Spin-3/2 Ising model on the hyperkagome lattice, with J₁, J₂ and D

The infinite hyperkagome lattice has sites (1,−1,−1), (2,0,−1), (−1,1,−1), (1,0,0), (0,1,0), (−1,2,0), (−1,−1,1), (0,0,1), (2,2,1), (0,−1,2), (2,1,2), (1,2,2), repeated with periods (4,0,0), (0,4,0) and (0,0,4), with metric R² = x² + y² + z². Each site has a doubled spin S = ±1 or ±3, and H = Σ J SᵢSⱼ + Σ D Sᵢ², counting each pair once, with couplings labelled by symmetry class.

class | R² | example | pairs per site
1 | 2 | (1,0,0) to (0,1,0) | 2
2 | 6 | (2,0,−1) to (0,1,0) | 2

Bound the ground-state energy per site, E₀, for (J₁, J₂, D) = (3, 1, 2), (5, 2, −1), (3, −1, 3) and (2, −1, 1).

With spatial averages Q = ⟨S²⟩ and C = ⟨SᵢSⱼ⟩, the energy per site is E = 2J₁C₁ + 2J₂C₂ + DQ. An inequality that holds in every state of a small cluster can be averaged over all the cluster's symmetry images. That makes it a linear constraint on these moments in any configuration, periodic or not. Below, a, b, c, … are the values on a cluster's sites, in order, and brackets give the classes of their pairs. Each step adds a constraint that the last optimum violates, and minimizes E again. The steps were picked from a wider search, with the final certificate known.

For (3, 1, 2), E = 2Q + 6C₁ + 2C₂. Term by term, E ≥ −70 at the moments (Q, C₁, C₂) = (1, −9, −9).
On the pair a (1,0,0), b (0,1,0) [in class 1], ⟨(a+b)²⟩ = 2Q + 2C₁, so L₁ = Q + C₁ ≥ 0. It was −8 at the last optimum; now linear programming gives E ≥ −54 at (9, −9, −9).
On the triangle a (2,0,−1), b (1,0,0), c (0,1,0) [ab, bc in class 1; ac in 2], ⟨(a+b+c)²⟩ = 3Q + 4C₁ + 2C₂ ≥ 1, as the sum is odd, so L₂ = −1 + 3Q + 4C₁ + 2C₂ ≥ 0. It was −28; now E ≥ −26 at (9, −9, 5).
On (1,0,0), (0,1,0), (0,0,1) [all pairs in class 1], (a+b+c)² ≥ 1 gives L₃ = −1 + 3Q + 6C₁ ≥ 0. It was −28; now E ≥ −50/3 at (9, −13/3, −13/3).
On the sites of L₂, ab + ac + bc ≥ −9 in all 4³ states, so L₄ = 9 + 2C₁ + C₂ ≥ 0. It was −4; now E ≥ −34/3 at (19/3, −3, −3).
The certificate is E + 34/3 = (1/3)L₂ + (1/3)L₃ + (4/3)L₄, in which no term is negative. From above, a search of periodic cells suggests S = −1 at (0,1,0), (2,−2,1), (2,2,1), (2,0,3); S = +1 at (2,0,−1), (0,−1,2), (0,3,2), (0,1,4); S = −3 at (3,1,−1), (3,−2,0), (0,0,1), (3,3,1), (1,−2,2), (2,1,2), (1,3,3), (1,0,4); otherwise S = +3, with periods (4,0,0), (0,4,4), (0,4,−4) (24-site cell). Per cell SᵢSⱼ sums to −144 over 48 and −80 over 48 pairs, and the moments are (19/3, −3, −5/3), so −34/3 ≤ E₀ ≤ −26/3. The gap, (1/3)·(8/3) + (4/3)·(4/3) = 8/3, comes from L₂ = 8/3 and L₄ = 4/3. The search did not close it.
Relative to the ordering energy (a uniformly random configuration’s energy minus this one’s), 10 + 26/3 = 56/3, the gap went 329%, 243%, 93%, 43%, 14%, and dropping one constraint widens it to 43% (L₂), 50% (L₃) or 43% (L₄). The simpler choice of S = −3 where 2x + y ≡ 1, 2 mod 4; otherwise S = +3 (12-site cell) has moments (9, −3, −3), so the certificate's nonzero terms are L₂ = 8 and L₃ = 8, and it lies (1/3)·8 + (1/3)·8 = 16/3 above the lower bound.

For (5, 2, −1), E = −Q + 10C₁ + 4C₂. With L₁ to L₄, E ≥ −161/3 at (9, −13/3, −1/3).
On the sites of L₃, ab + ac + bc ≥ −9 in all 4³ states, so L₅ = 3 + C₁ ≥ 0. It was −4/3; now E ≥ −51 at (9, −3, −3).
The certificate is E + 51 = 4L₄ + 2L₅ + (9 − Q). Take S = −3 where 2x + y ≡ 1, 2 mod 4; otherwise S = +3 (12-site cell). Per cell SᵢSⱼ sums to −72 over 24 and −72 over 24 pairs, which matches the optimum, so E₀ = −51.
Relative to the ordering energy, −5 + 51 = 46, the gap went 5.8%, 0, and dropping one constraint reopens it to 35% (L₄) or 5.8% (L₅). For general couplings the multipliers are 2J₂ on L₄, 2J₁ − 4J₂ on L₅ and −D on (9 − Q). Varying D alone, the proof holds for D ≤ 0. Above 0 the structure is beaten by S = −1 at (3,−2,0), (1,3,3); S = +1 at (3,2,0), (1,−1,3); S = −3 at (2,0,−1), (3,1,−1), (2,−2,1), (0,0,1), (3,3,1), (1,−2,2), (2,1,2), (0,3,2), (1,0,4), (0,1,4); otherwise S = +3, with periods (4,0,0), (0,4,4), (0,4,−4) (24-site cell), with moments (23/3, −3, −3).

For (3, −1, 3), E = 3Q + 6C₁ − 2C₂. With L₁ to L₅, E ≥ −17 at (1, −1/3, 9).
On (2,0,−1), (0,1,0) [in class 2], ⟨(a−b)²⟩ = 2Q − 2C₂, so L₆ = Q − C₂ ≥ 0. It was −8; now E ≥ −35/3 at (19/3, −3, 19/3).
The certificate is E + 35/3 = (1/3)L₃ + 4L₅ + 2L₆. Take S = −3 at (3,2,0), (0,0,1), (2,1,2), (1,3,3); S = +3 at (0,1,0), (3,3,1), (1,2,2), (2,0,3); otherwise S = −1, with periods (4,0,0), (0,4,0), (0,0,4) (12-site cell). Per cell SᵢSⱼ sums to −72 over 24 and 152 over 24 pairs, which matches the optimum, so E₀ = −35/3.
Relative to the ordering energy, 15 + 35/3 = 80/3, the gap went 20%, 0, and dropping one constraint reopens it to 13% (L₃), 20% (L₅) or 20% (L₆). As C₂ = 19/3 + (1/3)L₃ − 2L₅ − L₆, any configuration within ε of E₀ has 19/3 − (1/2)ε ≤ C₂ ≤ 19/3 + ε.

For (2, −1, 1), E = Q + 4C₁ − 2C₂. With L₁ to L₆, E ≥ −21 at (9, −3, 9).
The certificate is E + 21 = 4L₅ + L₆ + (9 − C₂). Take S = −3 where 2x + z ≡ 0, 3 mod 4; otherwise S = +3 (12-site cell). Per cell SᵢSⱼ sums to −72 over 24 and 216 over 24 pairs, which matches the optimum, so E₀ = −21.
Relative to the ordering energy, 5 + 21 = 26, dropping one constraint reopens the gap to 21% (L₅) or 10% (L₆). For general couplings the multipliers are 2J₁ on L₅, D on L₆ and −2J₂ − D on (9 − C₂). Varying J₂ alone, the proof holds for J₂ ≤ −1/2. Above −1/2 the structure is beaten by S = −3 at (3,2,0), (0,0,1), (2,1,2), (1,3,3); S = +3 at (0,1,0), (3,3,1), (1,2,2), (2,0,3); otherwise S = −1, with periods (4,0,0), (0,4,0), (0,0,4) (12-site cell), with moments (19/3, −3, 19/3).

The searches whose results were kept took 0.3 s.